Two electrons around a nucleus of mass 0.2, antisymmetric: for which nuclear charges is there provably no bound state?

Electrons 1 and 2 move around a nucleus of mass 0.2, particle 3, whose charge Z > 0 need not be whole. Masses are in units of the electron's. The distances of 1 and 2 from the nucleus are a and b, and from each other u. ∇ acts on the coordinates of all three, each scaled by the square root of its mass, and the centre of mass is at rest. E is the bottom of the spectrum for states with orbital angular momentum 0 whose spatial wave function is antisymmetric in 1 and 2. In units of 1/Z bohr and Z² hartree, with λ = 1/Z,
  H = −∇²/2 + V, with V = −1/a − 1/b + λ/u.
With electron 2 in its lowest orbital and electron 1 far away, the energy is E₀ = −1/12, so E ≤ E₀. The task is to prove that E = E₀, so that nothing lies below this threshold, for as small a λ as possible, and without a basis set. For λ < 1 the far particle feels a net Coulomb attraction, which always binds it, so no proof can pass λ = 1. Variational calculations at six values of λ > 1 find no bound state (computed).

The configurations are |a − b| ≤ u ≤ a + b. The cosines of the triangle's angles at 1, 2 and 3 are c₁ = (a² + u² − b²)/(2au), c₂ = (b² + u² − a²)/(2bu) and c = (a² + b² − u²)/(2ab). If E < E₀, the lowest state is unique and has no nodes beyond those that its symmetry forces, so it is χ times a function of a, b and u that is symmetric in a and b, where χ = a² − b². As ∇²χ = 0, ∇²(χf) = χΔf, where Δf = ∇²f + 2∇χ·∇f/χ. Then
  |∇a|² = 6, |∇b|² = 6, |∇u|² = 2, ∇a·∇b = 5c, ∇a·∇u = c₁, ∇b·∇u = c₂, Δa = 12/a + 4(6a − 5bc)/(a² − b²), Δb = 12/b + 4(5ac − 6b)/(a² − b²), Δu = 8/u.

The local energy of φ = χ exp(−S₀ − S) is
  W = Hφ/φ = V + Δ(S₀ + S)/2 − |∇(S₀ + S)|²/2.
For any state ψ of this form, integration by parts gives ⟨ψ|H − W|ψ⟩ = ∫|∇ψ − ψ∇φ/φ|²/2 ≥ 0, so E ≥ inf W (Barta's inequality), and φ need not be normalizable. Here S must be finite inside the region. It may have cusps, but no kink across a surface, which would add a delta function to W. There is nothing to spare far away, so as a → ∞, φ must decay in b exactly as the orbital does, as exp(−b/6). So fix S₀ = ab/(6(a + b)), which does that for either electron, and allow only terms in S that do not disturb it. Write
  u(W − E₀) = M + λ,
where M does not depend on λ. Then E = E₀ whenever λ ≥ −inf M. M is concave in the coefficients of S, so optimizing them is a convex problem with one constraint for each configuration, and only a few constraints are active. Adding a multiple of f to S changes M at the rate u(Δf/2 − ∇(S₀ + S)·∇f). It can raise the best bound by at most its coefficient times the sum of these rates, weighted by the active constraints' Lagrange multipliers. Limits are for ε → 0⁺. Where M diverges, the constraint is that its leading coefficient is not negative, and the rates are those of that coefficient. The rates use the printed coefficients. Multipliers and optimized values are only computed. The multipliers add up to 1, apart from those where M diverges, and negligible ones are left out. “Proved” means that M ≥ the bound, with its denominators cleared, was verified rigorously for all configurations by Bernstein subdivision. Proved bounds on M are rounded down, and the final limit on Z is rounded to the safe side.

With S = 0,
  M = −u/a − u/b + u/12 + u(11a² − 12ab + 11b² − 5u²)/(6ab(a + b)) − u(6a⁴ + 5a³b + 5ab³ − 5abu² + 6b⁴)/(72(a + b)⁴).
Start with S = α ln(20 + a + b).
With α = 2.7, M ≥ −2.7 is proved, which covers λ ≥ 2.7.
At the optimum, the active constraints are:
  (1) a = 5, b = 5, u = 10 (in line on opposite sides of 3): M = −α²/90 + 149α/180 − 1397/288, multiplier 0.57
  (2) a = 1/ε + 7, b = 7, u = 1/ε (particle 1 far away, in line on the same side of 3): M → −41α/42, multiplier 0.43

Each new term comes from a scan of simple ones, whose constants, like that in the starting S, are sized from a computed bound state of a related system. Every candidate in turn is added, with all the coefficients roughly optimized, and one is picked by how much it narrows the gap to λ = 1, with a penalty for a long Δf. The other candidates shown are sampled afterwards, favouring those that gain, but leaving out any that beat it or nearly tie. Pairs of the candidates shown are tried too, though some may be skipped. A pair is kept only if it looks clearly better than those tried that include the term picked and have no tiny coefficient. The search also tries dropping a term that it added earlier, or changing any constant in it. These tries are reported only when they are adopted.

Round 1. About 60 candidates are tried for a term βf, including these:
  f = 1/(200 + a + b), Δf = −12/(a(200 + a + b)²) − 12/(b(200 + a + b)²) − 4(6a − 5bc)/((200 + a + b)²(a² − b²)) − 4(5ac − 6b)/((200 + a + b)²(a² − b²)) + 4(6 + 5c)/(200 + a + b)³.
  f = u/(50 + a + b), Δf = 8/(u(50 + a + b)) − 2(c₁ + c₂)/(50 + a + b)² − 12u/(a(50 + a + b)²) − 12u/(b(50 + a + b)²) − 4u(6a − 5bc)/((50 + a + b)²(a² − b²)) − 4u(5ac − 6b)/((50 + a + b)²(a² − b²)) + 4u(6 + 5c)/(50 + a + b)³.
  f = a²b²/(a + b)³, Δf = 2(23a⁴ + 7a³b − 26a²b² − 5a²u² + 7ab³ − 25abu² + 23b⁴ − 5b²u²)/(a + b)⁵.
  f = 1/(20 + a + b), Δf = −12/(a(20 + a + b)²) − 12/(b(20 + a + b)²) − 4(6a − 5bc)/((20 + a + b)²(a² − b²)) − 4(5ac − 6b)/((20 + a + b)²(a² − b²)) + 4(6 + 5c)/(20 + a + b)³.
  f = ab/(20 + a + b)².
With all the coefficients optimized again:
  f | rates at (1), (2) | weighted sum | best β | bound
  1/(200 + a + b) | −0.00053, 0 | −0.00030 | −240 | −2.63
  u/(50 + a + b) | −0.047, 1.1 | 0.45 | 1.7 | −2.07
  a²b²/(a + b)³ | −6.8, 4 | −2.2 | −0.056 | −2.61
  1/(20 + a + b) | −0.025, 0 | −0.014 | −73 | −2.00
  ab/(20 + a + b)² | −0.097, −0.14 | −0.12 | −0.98 | −2.59
Keep 1/(20 + a + b), so that S = α ln(20 + a + b) + β/(20 + a + b).
With β = −80 and α = 2, M ≥ −2.01 is proved, which covers λ ≥ 2.01.
At the optimum, the active constraints are:
  (1) a = 1/ε + 6.1, b = 6.1, u = 1/ε + 6.6 (particle 1 far away, 95° apart as seen from 3): M → 19α/366 − 1283/610, multiplier 0.85
  (2) a = 1/ε + 4, b = 4, u = 1/ε (particle 1 far away, in line on the same side of 3): M → −α/3 − 1, multiplier 0.15

Round 2. About 60 candidates are tried for a term γf, including these:
  f = ab(a² + b² − u²)/(20 + a + b)³.
  f = a²b²/(a + b)³.
  f = ab(a² + b² − u²)/(50 + a + b)³.
With all the coefficients optimized again:
  f | rates at (1), (2) | weighted sum | best γ | bound
  ab(a² + b² − u²)/(20 + a + b)³ | 0.033, 8 | 1.2 | no gain (meaning under about 1% of what is left to gain)
  a²b²/(a + b)³ | 5.8, 10 | 6.4 | 0.036 | −1.89
  ab(a² + b² − u²)/(50 + a + b)³ | 0.033, 8 | 1.2 | no gain
Keep a²b²/(a + b)³, so that S = α ln(20 + a + b) + β/(20 + a + b) + γa²b²/(a + b)³.
With γ = 0.03, β = −100 and α = 2, M ≥ −1.94 is proved, which covers λ ≥ 1.94.
At the optimum, the active constraints are:
  (1) a = 105.5, b = 6.6, u = 98.9 (in line on the same side of 3): multiplier 0.43
  (2) a = 12, b = 12, u = 24 (in line on opposite sides of 3): multiplier 0.29
  (3) a = 1/ε + 6.7, b = 6.7, u = 1/ε + 13.4 (particle 1 far away, in line on opposite sides of 3): M → 293α/402 + 4.6γ − 103/30, multiplier 0.28

Round 3. About 60 candidates are tried for a term δf, including these:
  f = ln(500 + (a − b)²).
  f = 1/(100 + u), Δf = 4/(100 + u)³ − 8/(u(100 + u)²).
  f = u²/(50 + a + b)², Δf = 20/(50 + a + b)² − 24u²/(a(50 + a + b)³) − 24u²/(b(50 + a + b)³) − 8u(c₁ + c₂)/(50 + a + b)³ − 8u²(6a − 5bc)/((50 + a + b)³(a² − b²)) − 8u²(5ac − 6b)/((50 + a + b)³(a² − b²)) + 12u²(6 + 5c)/(50 + a + b)⁴.
  f = ln(30 + a + b + u), Δf = 12/(a(30 + a + b + u)) + 12/(b(30 + a + b + u)) + 8/(u(30 + a + b + u)) + 4(6a − 5bc)/((30 + a + b + u)(a² − b²)) + 4(5ac − 6b)/((30 + a + b + u)(a² − b²)) − 2(7 + 5c + c₁ + c₂)/(30 + a + b + u)².
  f = ab/(500 + a² + b²), Δf = (6750000a² + 6750000b² − 3750000u² + 22000a⁴ − 40000a²b² − 10000a²u² + 22000b⁴ − 10000b²u² + 17a⁶ − 29a⁴b² − 5a⁴u² − 29a²b⁴ − 50a²b²u² + 17b⁶ − 5b⁴u²)/(ab(500 + a² + b²)³).
  f = (a² + b² − u²)/(20 + a + b)³.
  f = ln(300 + a + b + u), Δf = 12/(a(300 + a + b + u)) + 12/(b(300 + a + b + u)) + 8/(u(300 + a + b + u)) + 4(6a − 5bc)/((300 + a + b + u)(a² − b²)) + 4(5ac − 6b)/((300 + a + b + u)(a² − b²)) − 2(7 + 5c + c₁ + c₂)/(300 + a + b + u)².
With all the coefficients optimized again:
  f | rates at (1), (2), (3) | weighted sum | best δ | bound
  ln(500 + (a − b)²) | −1.3, 3.2, 1.9 | 0.90 | 0.39 | −1.71
  1/(100 + u) | −0.00045, 0.00020, 0 | −0.00014 | −370 | −1.86
  u²/(50 + a + b)² | 0.68, −0.079, −1.8 | −0.23 | −0.52 | −1.81
  ln(30 + a + b + u) | −0.335, 0.196, 0.281 | −0.0085 | no gain
  ab/(500 + a² + b²) | −0.12, −0.50, −0.10 | −0.22 | −1.9 | −1.64
  (a² + b² − u²)/(20 + a + b)³ | −0.0093, 0.021, 0 | 0.0021 | 60 | −1.80
  ln(300 + a + b + u) | −0.15, 0.047, 0.28 | 0.028 | 2.5 | −1.84
Keep ab/(500 + a² + b²), so that S = α ln(20 + a + b) + β/(20 + a + b) + γa²b²/(a + b)³ + δab/(500 + a² + b²).
With δ = −1.8, γ = 0.12, β = −116 and α = 1.9, M ≥ −1.66 is proved, which covers λ ≥ 1.66.
At the optimum, the active constraints are:
  (1) a = 63.9, b = 5.5, u = 58.4 (in line on the same side of 3): multiplier 0.597
  (2) a = 9.45, b = 9.35, u = 18.8 (in line on opposite sides of 3): multiplier 0.34
  (3) a = 1/ε + 2.1, b = 2.1, u = 1/ε + 4.2 (particle 1 far away, in line on opposite sides of 3): M → 113α/42 + 69γ/5 + 13δ/7 − 149/30, multiplier 0.06
  (4) a = 1/ε + 1.25, b = 1.25, u = 1/ε + 2.5 (particle 1 far away, in line on opposite sides of 3): M → 139α/30 + 15.5γ + 3.8δ − 5.25, multiplier 0.003

Round 4. About 60 candidates are tried for a term ηf, including these:
  f = u²/(200 + a + b)², Δf = 20/(200 + a + b)² − 24u²/(a(200 + a + b)³) − 24u²/(b(200 + a + b)³) − 8u(c₁ + c₂)/(200 + a + b)³ − 8u²(6a − 5bc)/((200 + a + b)³(a² − b²)) − 8u²(5ac − 6b)/((200 + a + b)³(a² − b²)) + 12u²(6 + 5c)/(200 + a + b)⁴.
  f = ln(1000 + (a − b)²).
  f = ab/(50 + a + b)².
  f = ab/(2000 + a² + b²), Δf = (108000000a² + 108000000b² − 60000000u² + 88000a⁴ − 160000a²b² − 40000a²u² + 88000b⁴ − 40000b²u² + 17a⁶ − 29a⁴b² − 5a⁴u² − 29a²b⁴ − 50a²b²u² + 17b⁶ − 5b⁴u²)/(ab(2000 + a² + b²)³).
  f = 1/(100 + a + b + u), Δf = −12/(a(100 + a + b + u)²) − 12/(b(100 + a + b + u)²) − 8/(u(100 + a + b + u)²) − 4(6a − 5bc)/((100 + a + b + u)²(a² − b²)) − 4(5ac − 6b)/((100 + a + b + u)²(a² − b²)) + 4(7 + 5c + c₁ + c₂)/(100 + a + b + u)³.
With all the coefficients optimized again:
  f | rates at (1), (2), (3), (4) | weighted sum | best η | bound
  u²/(200 + a + b)² | 0.038, −0.0023, −5.7, −9.6 | −0.35 | −0.41 | −1.57
  ln(1000 + (a − b)²) | −1.3, 1.2, −2.0, −5.9 | −0.51 | −0.90 | −1.28
  ab/(50 + a + b)² | −0.014, −0.036, 1.9, 3.8 | 0.10 | 1.5 | −1.53
  ab/(2000 + a² + b²) | 0.014, −0.072, 1.9, 3.8 | 0.11 | 2.8 | −1.41
  1/(100 + a + b + u) | 0.00074, −0.00090, 0, 0 | 0.00014 | 440 | −1.60
Keep ln(1000 + (a − b)²), so that S = α ln(20 + a + b) + β/(20 + a + b) + γa²b²/(a + b)³ + δab/(500 + a² + b²) + η ln(1000 + (a − b)²).
With η = −0.9, δ = −5.4, γ = 0.16, β = −77 and α = 3.78, M ≥ −1.3 is proved, which covers λ ≥ 1.3.
At the optimum, the active constraints are:
  (1) a = 39.2, b = 4.5, u = 34.7 (in line on the same side of 3): multiplier 0.63
  (2) a = 8, b = 8, u = 16 (in line on opposite sides of 3): multiplier 0.22
  (3) a = 82.35, b = 6.75, u = 89.1 (in line on opposite sides of 3): multiplier 0.12
  (4) a = 65, b = 65, u = 130 (in line on opposite sides of 3): multiplier 0.03
  (5) a = 1/ε² + 1/ε, b = 1/ε, u = 1/ε² (both far away, in line on the same side of 3): εM → 1/3 − 2γ, multiplier 0.17

Round 5. About 45 candidates are tried for a term ζf, including these:
  f = ln(500 + (a − b)²).
  f = ab(a² + b² − u²)/(a + b)³, Δf = 2(12a⁶ − 15a⁵b + 4a⁴b² − 12a⁴u² + 50a³b³ + 4a²b⁴ + 48a²b²u² − 15ab⁵ + 15abu⁴ + 12b⁶ − 12b⁴u²)/(ab(a + b)⁵).
  f = ln(30 + a + b + u).
  f = ab/((20 + a + b)(a + b)), Δf = (8800a² − 9600ab + 8800b² − 4000u² + 780a³ − 660a²b − 660ab² − 300au² + 780b³ − 300bu² + 17a⁴ − 4a³b − 38a²b² − 5a²u² − 4ab³ − 20abu² + 17b⁴ − 5b²u²)/(ab(20 + a + b)³(a + b)).
  f = ab(a² + b² − u²)/(20 + a + b)⁴.
With all the coefficients optimized again:
  f | rates at (1), (2), (3), (4), (5) | weighted sum | best ζ | bound
  ln(500 + (a − b)²) | −1.45, 2.11, 1.86, 17.2, 0 | 0.29 | 0.055 | −1.273
  ab(a² + b² − u²)/(a + b)³ | −0.25, 25, 7.4, 27, −4 | 6.4 | 0.0028 | −1.269
  ln(30 + a + b + u) | −0.098, 0.30, 0.27, −0.043, 0 | 0.035 | 2.7 | −1.232
  ab/((20 + a + b)(a + b)) | 0.027, −0.38, −0.16, −0.11, 0 | −0.089 | −1.2 | −1.196
  ab(a² + b² − u²)/(20 + a + b)⁴ | 0.00064, 0.052, 0.038, 0.12, 0 | 0.020 | 3.7 | −1.245
Keep ab/((20 + a + b)(a + b)), so that S = α ln(20 + a + b) + β/(20 + a + b) + γa²b²/(a + b)³ + δab/(500 + a² + b²) + η ln(1000 + (a − b)²) + ζab/((20 + a + b)(a + b)).
With ζ = −1, η = −0.86, δ = −4.5, γ = 0.154, β = −70 and α = 3.8, M ≥ −1.212 is proved, which covers λ ≥ 1.212.
At the optimum, the active constraints are:
  (1) a = 50.2, b = 5.5, u = 44.8 (10° apart as seen from 3): multiplier 0.31
  (2) a = 52.9, b = 6.6, u = 52.1 (79° apart as seen from 3): multiplier 0.29
  (3) a = 9.05, b = 9.05, u = 18.1 (in line on opposite sides of 3): multiplier 0.23
  (4) a = 1/ε + 2.3, b = 2.3, u = 1/ε (particle 1 far away, in line on the same side of 3): M → 107α/138 + 67γ/5 + 37δ/23 + 37ζ/23 − 337η/69 − 47/30, multiplier 0.09
  (5) a = 50.5, b = 50.5, u = 101 (in line on opposite sides of 3): multiplier 0.08

Round 6. About 40 candidates are tried for a term κf, including these:
  f = ab(a² + b² − u²)/(a + b)³.
  f = u/(20 + a + b), Δf = 8/(u(20 + a + b)) − 2(c₁ + c₂)/(20 + a + b)² − 12u/(a(20 + a + b)²) − 12u/(b(20 + a + b)²) − 4u(6a − 5bc)/((20 + a + b)²(a² − b²)) − 4u(5ac − 6b)/((20 + a + b)²(a² − b²)) + 4u(6 + 5c)/(20 + a + b)³.
  f = ln(100 + u), Δf = 8/(u(100 + u)) − 2/(100 + u)².
  f = 1/(30 + a + b + u), Δf = −12/(a(30 + a + b + u)²) − 12/(b(30 + a + b + u)²) − 8/(u(30 + a + b + u)²) − 4(6a − 5bc)/((30 + a + b + u)²(a² − b²)) − 4(5ac − 6b)/((30 + a + b + u)²(a² − b²)) + 4(7 + 5c + c₁ + c₂)/(30 + a + b + u)³.
  f = ab(a² + b² − u²)/(20 + a + b)³.
  f = 1/(100 + u).
  f = u²/(20 + a + b)², Δf = 20/(20 + a + b)² − 24u²/(a(20 + a + b)³) − 24u²/(b(20 + a + b)³) − 8u(c₁ + c₂)/(20 + a + b)³ − 8u²(6a − 5bc)/((20 + a + b)³(a² − b²)) − 8u²(5ac − 6b)/((20 + a + b)³(a² − b²)) + 12u²(6 + 5c)/(20 + a + b)⁴.
With all the coefficients optimized again:
  f | rates at (1), (2), (3), (4), (5) | weighted sum | best κ | bound
  ab(a² + b² − u²)/(a + b)³ | −2.1, −0.46, 25, 15, 26 | 8.4 | 0.0047 | −1.172
  u/(20 + a + b) | 0.45, 0.16, −0.31, −0.61, −0.17 | 0.046 | 1.1 | −1.167
  ln(100 + u) | 0.061, 0.013, −0.013, 0.17, −0.067 | 0.030 | 2.4 | −1.151
  1/(30 + a + b + u) | 0.0016, 0.00056, −0.0039, 0, 0.00013 | −0.00023 | −160 | −1.183
  ab(a² + b² − u²)/(20 + a + b)³ | −0.30, 0.15, 2.2, 15, 15 | 3.0 | 0.0048 | −1.185
  1/(100 + u) | −0.00041, −0.000072, 0.00012, 0, 0.00034 | −0.000093 | −140 | −1.188
  u²/(20 + a + b)² | 0.60, 0.26, −0.28, −1.2, −0.29 | 0.066 | 0.30 | −1.188
Keep ln(100 + u), so that S = α ln(20 + a + b) + β/(20 + a + b) + γa²b²/(a + b)³ + δab/(500 + a² + b²) + η ln(1000 + (a − b)²) + ζab/((20 + a + b)(a + b)) + κ ln(100 + u).
With κ = 3, ζ = −1.9, η = −0.78, δ = −3.86, γ = 0.157, β = −47 and α = 4.22, M ≥ −1.159 is proved, which covers λ ≥ 1.159.
At the optimum, the active constraints are:
  (1) a = 72.5, b = 7.2, u = 72.1 (84° apart as seen from 3): multiplier 0.76
  (2) a = 9.45, b = 9.35, u = 18.8 (in line on opposite sides of 3): multiplier 0.1
  (3) a = 168.2, b = 6.2, u = 162 (in line on the same side of 3): multiplier 0.08
  (4) a = 48, b = 48, u = 96 (in line on opposite sides of 3): multiplier 0.05
  (5) a = 1/ε + 1.3, b = 1.3, u = 1/ε (particle 1 far away, in line on the same side of 3): M → 217α/78 + 15.4γ + 47δ/13 + 47ζ/13 − 347η/39 + κ/6 − 1.9, multiplier 0.01
  (6) a = 110 + ε, b = ε, u = 110 (particle 2 at 3, in line on the same side of 3): εM → 66α/13 − 33β/845 + 121δ/21 + 66ζ/13 − 1452η/131, multiplier 0.025

Round 7. About 25 candidates are tried for a term νf, including these:
  f = ab/((200 + a + b)(a + b)), Δf = (880000a² − 960000ab + 880000b² − 400000u² + 7800a³ − 6600a²b − 6600ab² − 3000au² + 7800b³ − 3000bu² + 17a⁴ − 4a³b − 38a²b² − 5a²u² − 4ab³ − 20abu² + 17b⁴ − 5b²u²)/(ab(200 + a + b)³(a + b)).
  f = 1/(10 + u), Δf = 4/(10 + u)³ − 8/(u(10 + u)²).
  f = ln(5000 + a² + b²), Δf = 4(150000 + 19a² + 19b² + 5u²)/(5000 + a² + b²)².
  f = u/(20 + a + b)², Δf = 8/(u(20 + a + b)²) − 4(c₁ + c₂)/(20 + a + b)³ − 24u/(a(20 + a + b)³) − 24u/(b(20 + a + b)³) − 8u(6a − 5bc)/((20 + a + b)³(a² − b²)) − 8u(5ac − 6b)/((20 + a + b)³(a² − b²)) + 12u(6 + 5c)/(20 + a + b)⁴.
  f = ab(a² + b² − u²)/(20 + a + b)³.
One more from the sample is left out, because its weighted sum of rates is unreliable.
With all the coefficients optimized again:
  f | rates at (1), (2), (3), (4), (5), (6) | weighted sum | best ν | bound
  ab/((200 + a + b)(a + b)) | −0.054, −0.055, −0.032, −0.052, 3.6, 2.1 | 0.037 | 1.1 | −1.141
  1/(10 + u) | 0.00038, 0.0045, −0.00077, 0.0016, 0, 0 | 0.00076 | 31 | −1.137
  ln(5000 + a² + b²) | −0.031, 0.19, −1.3, 0.39, −1.7, 0 | −0.11 | −0.17 | −1.144
  u/(20 + a + b)² | 0.0041, −0.015, 0.0080, −0.0019, 0, −0.066 | 0.00051 | 11 | −1.150
  ab(a² + b² − u²)/(20 + a + b)³ | 0.12, 2.4, −1.5, 15, 19, 0 | 1.2 | 0.0042 | −1.149
Keep 1/(10 + u), so that S = α ln(20 + a + b) + β/(20 + a + b) + γa²b²/(a + b)³ + δab/(500 + a² + b²) + η ln(1000 + (a − b)²) + ζab/((20 + a + b)(a + b)) + κ ln(100 + u) + ν/(10 + u).
With ν = 30, κ = 2, ζ = −1.6, η = −0.8, δ = −4, γ = 0.16, β = −55 and α = 4, M ≥ −1.151 is proved, which covers λ ≥ 1.151.

In all, S = 4 ln(20 + a + b) − 55/(20 + a + b) + 0.16a²b²/(a + b)³ − 4ab/(500 + a² + b²) − 0.8 ln(1000 + (a − b)²) − 1.6ab/((20 + a + b)(a + b)) + 2 ln(100 + u) + 30/(10 + u)
proves that no such state lies below the threshold if Z ≤ 0.868.